A renormalized lower bound for the spin-1 XY chain

Each site n ∈ ℤ has a spin Sₙ of length 1 (ħ = 1), and

H = Σₙ [−SˣₙSˣₙ₊₁ − 0.5 SʸₙSʸₙ₊₁].

Bound the ground-state energy per site, e, by consistent marginals that a matrix-product tensor compresses.

Bounds are rounded outwards (lower ones down, upper ones up). Gaps come from the printed numbers.

Take the matrix-product state with A(+) = [[−7, −3], [3, 0]], A(0) = [[10, 0], [0, 3]] and A(−) = [[−7, 3], [−3, 0]]. On the entries 11, 12, 22 of a symmetric M, its transfer map M → ΣAMAᵀ is [[198, 0, 18], [0, 12, 0], [18, 0, 9]], with leading eigenvalue (207 + 9√457)/2 ≈ 199.70. Contracting with the fixed point [[0.914, 0], [0, 0.086]] (shown rounded) on both sides gives ⟨SˣₙSˣₙ₊₁⟩ = 0.97428 and ⟨SʸₙSʸₙ₊₁⟩ = 0.09461, so e ≤ −1.0215. Bond dimension χ = 32 gives e ≤ −1.021975. The best product state found has −1.000000, which puts the correlation energy at about 0.021975. Gaps to −1.021975, in brackets below, are fractions of that.

Minimizing the energy over density matrices of a window whose left and right marginals agree gives e ≥ −1.119 on 2 sites (442%), −1.0320 on 3 (46%), −1.02411 on 4 (9.7%) and −1.02240 on 5 (1.9%), the last in 2 s.

Beyond four sites, keep only ω = (1⊗W⊗1)ρ(1⊗W⊗1)ᵀ, of side 9χ², where W sends the inner spins to the product of their matrices: ++ → [[40, 21], [−21, −9]], +0 → [[−70, −9], [30, 0]], +− → [[58, −21], [−21, 9]], 0+ → [[−70, −30], [9, 0]], 00 → [[100, 0], [0, 9]], 0− → [[−70, 30], [−9, 0]], −+ → [[58, 21], [21, 9]], −0 → [[−70, 9], [−30, 0]], −− → [[40, −21], [21, −9]], and so on. If R and L multiply in one more spin's matrix on the right and on the left, the next length's ω′ ⪰ 0 has tr_right ω′ = (1⊗R)ω(1⊗R)ᵀ and tr_left ω′ = (L⊗1)ω(L⊗1)ᵀ. The state is also averaged over the rotation by π about z and the rotation by π about x, which the four-site ρ must respect. The true state meets all these conditions whatever the tensor, so each entry below is a lower bound on e. A column ends when it stalls, closes the gap or grows costly.

sites | side of ρ | the tensor above | a χ = 3 tensor with energy −1.021962
6 | 729 | −1.02211 (0.61%), 0.3 s | −1.022075 (0.46%), 2 s
8 | 6561 | −1.022039 (0.29%), 0.5 s | −1.021989 (0.064%), 5 s
12 | 3¹² | −1.022036 (0.28%), 1 s | −1.021985 (0.046%), 13 s
16 | 3¹⁶ | −1.022036 (0.28%), 1 s | −1.021985 (0.046%), 21 s

Compression leaves a gap of 0.000010 at best in this table, 43 times smaller than the 0.000425 of five full sites. A random χ = 2 tensor gives −1.02216 (0.84%) on 12 sites. Altogether −1.021985 ≤ e ≤ −1.021975. The lower bound comes from the table's entry for 16 sites and χ = 3, and the upper from the state with χ = 32, by separate certificates that are not printed.

uncertified mean | optimum on 16 sites, χ = 3 | a trial state of large χ
SˣₙSˣₙ₊₁ | 0.9754 | 0.9755
SʸₙSʸₙ₊₁ | 0.0931 | 0.0930